Envelope bounds from Coulomb and oscillator tangents

A particle in two dimensions has H = −∇² + V with V = r² − 4/√r + 2 ln(r + 4) (ħ²/2m = 1). E(n, ℓ) is the level with n radial nodes and angular momentum ℓ. Enclose E(0, 0), E(0, 1) and E(2, 1).

Bounds are rounded outwards (lower ones down, upper ones up). Percentage gaps come from the rounded numbers as printed.

Here V′ = 2r + 2/r^(3/2) + 2/(r + 4), and
  (r²V′)′ = 6r² + 2r(r + 8)/(r + 4)² + 1/√r ≥ 0
  (V′/r)′ = −4(r + 2)/(r²(r + 4)²) − 5/r^(7/2) ≤ 0
So V is convex in −1/r and concave in r². It lies above each tangent A − Z/r, with levels A − Z²/(2n + 2ℓ + 1)², and below each tangent B + ω²r², with levels B + ω(4n + 2ℓ + 2).

E(0, 0). The best Coulomb contact solves r³V′ = 1/2, near r = 0.366. At r = 9/25, Z = r²V′ = 2303922/1703125 and A = V + rV′ = 2 ln(109/25) − 568039/204375, so E ≥ 2 ln(109/25) − 568039/204375 − (2303922/1703125)² > −1.67. For the oscillator r³V′ = 2 near 0.733. At r = 16/25, ω² = V′/(2r) = 130321/29696 and B = V − rV′/2 = 2 ln(116/25) − 741/116, so E ≤ 2 ln(116/25) − 741/116 + 2√(130321/29696) < 0.88.

E(0, 1). The best Coulomb contact solves r³V′ = 9/2, near r = 1.01. At r = 1, Z = r²V′ = 22/5 and A = V + rV′ = 7/5 + 2 ln 5, so E ≥ 7/5 + 2 ln 5 − (22/15)² = 2 ln 5 − 169/225 > 2.46. For the oscillator r³V′ = 8 near 1.23. At r = 49/36, ω² = V′/(2r) = 5189047/3243751 and B = V − rV′/2 = 2 ln(193/36) − 6133/1351, so E ≤ 2 ln(193/36) − 6133/1351 + 4√(5189047/3243751) < 3.88.

E(2, 1). The best Coulomb contact solves r³V′ = 49/2, near r = 1.73. At r = 16/9, Z = r²V′ = 142136/9477 and A = V + rV′ = 6035/702 + 2 ln(52/9), so E ≥ 6035/702 + 2 ln(52/9) − (142136/66339)² > 7.51. For the oscillator r³V′ = 72 near 2.35. At r = 9/4, ω² = V′/(2r) = 7307/6075 and B = V − rV′/2 = 2 ln(25/4) − 277/75, so E ≤ 2 ln(25/4) − 277/75 + 12√(7307/6075) < 13.14.

The bounds, and their gap as a share of the state's kinetic energy, are
level | lower | upper | numerical (uncertified) | kinetic energy (uncertified) | gap
E(0, 0) | −1.67 | 0.88 | −0.398 | 2.15 | 119%
E(0, 1) | 2.46 | 3.88 | 3.464 | 2.71 | 52%
E(2, 1) | 7.51 | 13.14 | 12.463 | 6.59 | 85%